Testing a trial state with one node for a cosh-type well on the line

(a) A particle on the line has H = −d²/dx² + V with V = (1/4) cosh²x − 8 sech²x (ħ²/2m = 1). E₀ < E₁ < … are its levels among even states. Put y = sech²x ∈ (0, 1], so that y′ = −2y tanh x, tanh²x = 1 − y and V = 1/(4y) − 8y. The state ψ = (y − 4/5)φ with φ = sech³x has as many nodes as the eigenfunction of E₁, and mean energy C. Prove or refute the claim E₁ ≤ C.
(b) As in (a), with V = (1/2) cosh²x − 8 sech²x (which becomes 1/(2y) − 8y) and ψ = (y − 5/6)φ.
(c) As in (a), with V = 4 cosh²x − 8 sech²x (which becomes 4/y − 8y), ψ = (y − 7/8)φ and φ = sech⁴x.

Bounds are rounded outwards (lower ones down, upper ones up), and C is rounded towards E₁. Gaps and percentages come from the rounded numbers as printed.

(a) The variational principle covers the trial state only if it is orthogonal to the exact lowest state. Here ψ′/φ = (12/5 − 5y) tanh x. Averaging over the normalized φ², ⟨yⁿ⁺¹⟩/⟨yⁿ⟩ = 2(n + 3)/(2n + 7), so ⟨1/y⟩ = 5/4, ⟨y⟩ = 6/7, ⟨y²⟩ = 16/21 and ⟨y³⟩ = 160/231. Then
  norm = ⟨16/25 − 8y/5 + y²⟩ = 16/25 − 48/35 + 16/21 = 16/525
  kinetic = ⟨144/25 − 744y/25 + 49y² − 25y³⟩ = 144/25 − 4464/175 + 112/3 − 4000/231 = 1552/5775
  potential = ⟨4/(25y) − 2/5 − 487y/100 + 64y²/5 − 8y³⟩ = 1/5 − 2/5 − 1461/350 + 1024/105 − 1280/231 = −269/1650
so C = (1552/5775 − 269/1650)/(16/525) = 111/32 > 3.46.

The Pöschl–Teller potential V₀ = −12y has levels eₙ = −(3 − 2n)² for n < 3/2, and a continuum from 0. Since
  y(V − V₀ − 2) = 1/4 − 2y + 4y² = 4(y − 1/4)² ≥ 0
min–max gives E₁ ≥ −1 + 2 = 1.

A second Ritz value is always an upper bound. Take φ = (sech x)^(3/2) and the orthogonal χ = (y − 3/4)φ. Matrix elements are taken as (g, Hh) = ∫(g′h′ + Vgh). Averaging over the normalized φ², ⟨yⁿ⁺¹⟩/⟨yⁿ⟩ = (2n + 3)/(2(n + 2)), so ⟨1/y⟩ = 2, ⟨y⟩ = 3/4, ⟨y²⟩ = 5/8 and ⟨y³⟩ = 35/64. Then
  (φ, Hφ) = ⟨1/(4y) + 9/4 − 41y/4⟩ = 1/2 + 9/4 − 123/16 = −79/16
  (φ, Hχ) = ⟨−3/(16y) − 23/16 + 207y/16 − 53y²/4⟩ = −3/8 − 23/16 + 621/64 − 265/32 = −25/64
  (χ, Hχ) = ⟨9/(64y) + 57/64 − 857y/64 + 257y²/8 − 81y³/4⟩ = 9/32 + 57/64 − 2571/256 + 1285/64 − 2835/256 = 17/128
  ‖χ‖² = ⟨9/16 − 3y/2 + y²⟩ = 9/16 − 9/8 + 5/8 = 1/16
The Ritz values solve (E + 79/16)(E − 17/8) = 625/256, so E₀ ≤ −45/32 − √((113/32)² + 625/256) < −5.26 and E₁ ≤ −45/32 + √((113/32)² + 625/256) < 2.46. That is less than C, so the claim is true here.

So 1.00 ≤ E₁ ≤ 2.46, a gap of 20% of the spacing E₁ − E₀ (7.20). Numerically (uncertified) E₁ ≈ 1.909. On the same scale the lower bound misses it by 13%, and the upper by 7.7%.

(b) Here ψ′/φ = (5/2 − 5y) tanh x. Averaging over the normalized φ², ⟨yⁿ⁺¹⟩/⟨yⁿ⟩ = 2(n + 3)/(2n + 7), so ⟨1/y⟩ = 5/4, ⟨y⟩ = 6/7, ⟨y²⟩ = 16/21 and ⟨y³⟩ = 160/231. Then
  norm = ⟨25/36 − 5y/3 + y²⟩ = 25/36 − 10/7 + 16/21 = 1/36
  kinetic = ⟨25/4 − 125y/4 + 50y² − 25y³⟩ = 25/4 − 375/14 + 800/21 − 4000/231 = 75/308
  potential = ⟨25/(72y) − 5/6 − 91y/18 + 40y²/3 − 8y³⟩ = 125/288 − 5/6 − 13/3 + 640/63 − 1280/231 = −2551/22176
so C = (75/308 − 2551/22176)/(1/36) = 37/8 > 4.62.

The Pöschl–Teller potential V₀ = −12y has levels eₙ = −(3 − 2n)² for n < 3/2, and a continuum from 0. Since
  y(V − V₀ − 14/5) = 1/2 − 14y/5 + 4y² = 4(y − 7/20)² + 1/100 ≥ 0
min–max gives E₁ ≥ −1 + 14/5 = 9/5.

Take φ = sech²x and the orthogonal χ = (y − 4/5)φ. Averaging over the normalized φ², ⟨yⁿ⁺¹⟩/⟨yⁿ⟩ = 2(n + 2)/(2n + 5), so ⟨1/y⟩ = 3/2, ⟨y⟩ = 4/5, ⟨y²⟩ = 24/35 and ⟨y³⟩ = 64/105. Then
  (φ, Hφ) = ⟨1/(2y) + 4 − 12y⟩ = 3/4 + 4 − 48/5 = −97/20
  (φ, Hχ) = ⟨−2/(5y) − 27/10 + 88y/5 − 16y²⟩ = −3/5 − 27/10 + 352/25 − 384/35 = −67/350
  (χ, Hχ) = ⟨8/(25y) + 44/25 − 999y/50 + 208y²/5 − 24y³⟩ = 12/25 + 44/25 − 1998/125 + 4992/175 − 512/35 = 134/875
  ‖χ‖² = ⟨16/25 − 8y/5 + y²⟩ = 16/25 − 32/25 + 24/35 = 8/175
The Ritz values solve (E + 97/20)(E − 67/20) = 4489/5600, so E₀ ≤ −3/4 − √((41/10)² + 4489/5600) = −3/4 − √55230/56 < −4.94 and E₁ ≤ −3/4 + √((41/10)² + 4489/5600) = √55230/56 − 3/4 < 3.45. That is less than C, so the claim is true here.

So 1.80 ≤ E₁ ≤ 3.45, a gap of 21% of the spacing E₁ − E₀ (7.96). Numerically (uncertified) E₁ ≈ 2.995. On the same scale the lower bound misses it by 15%, and the upper by 5.7%.

(c) Here ψ′/φ = (7/2 − 6y) tanh x. Averaging over the normalized φ², ⟨yⁿ⁺¹⟩/⟨yⁿ⟩ = 2(n + 4)/(2n + 9), so ⟨1/y⟩ = 7/6, ⟨y⟩ = 8/9, ⟨y²⟩ = 80/99 and ⟨y³⟩ = 320/429. Then
  norm = ⟨49/64 − 7y/4 + y²⟩ = 49/64 − 14/9 + 80/99 = 115/6336
  kinetic = ⟨49/4 − 217y/4 + 78y² − 36y³⟩ = 49/4 − 434/9 + 2080/33 − 3840/143 = 1055/5148
  potential = ⟨49/(16y) − 7 − 17y/8 + 14y² − 8y³⟩ = 343/96 − 7 − 17/9 + 1120/99 − 2560/429 = 409/13728
so C = (1055/5148 + 409/13728)/(115/6336) = 19334/1495 > 12.93.

Let ξ = P exp(−∫W dx) have one node in x > 0. States that vanish at ξ's node form a subspace of codimension one, on which Barta's argument works on each side, so E₁ ≥ inf U with U = Hξ/ξ = V + W′ − W² + (2WP′ − P″)/P. W is chosen to cancel the pole, and primes mean d/dx. Take P = y − 7/8 and W = (5/2) tanh x. Then
  2WP′ − P″ = 16y² − 14y = 16y(y − 7/8)
  V + W′ − W² = 4/y − 25/4 + 3y/4
  U = 4/y − 25/4 + 67y/4
  y(U − 10) = 4 − 65y/4 + 67y²/4 = (67/4)(y − 65/134)² + 63/1072 ≥ 0
so E₁ ≥ 10.

Take φ = sech³x and the orthogonal χ = (y − 6/7)φ. Averaging over the normalized φ², ⟨yⁿ⁺¹⟩/⟨yⁿ⟩ = 2(n + 3)/(2n + 7), so ⟨1/y⟩ = 5/4, ⟨y⟩ = 6/7, ⟨y²⟩ = 16/21 and ⟨y³⟩ = 160/231. Then
  (φ, Hφ) = ⟨4/y + 9 − 17y⟩ = 5 + 9 − 102/7 = −4/7
  (φ, Hχ) = ⟨−24/(7y) − 26/7 + 207y/7 − 23y²⟩ = −30/7 − 26/7 + 1242/49 − 368/21 = −26/147
  (χ, Hχ) = ⟨144/(49y) − 12/49 − 1676y/49 + 451y²/7 − 33y³⟩ = 180/49 − 12/49 − 10056/343 + 7216/147 − 160/7 = 352/1029
  ‖χ‖² = ⟨36/49 − 12y/7 + y²⟩ = 36/49 − 72/49 + 16/21 = 4/147
The Ritz values solve (E + 4/7)(E − 88/7) = 169/147, so E₀ ≤ 6 − √((46/7)² + 169/147) = 6 − √399/3 < −0.65 and E₁ ≤ 6 + √((46/7)² + 169/147) = 6 + √399/3 < 12.66. That is less than C, so the claim is true here.

So 10.00 ≤ E₁ ≤ 12.66, a gap of 21% of the spacing E₁ − E₀ (12.8). Numerically (uncertified) E₁ ≈ 12.128. On the same scale the lower bound misses it by 17%, and the upper by 4.2%.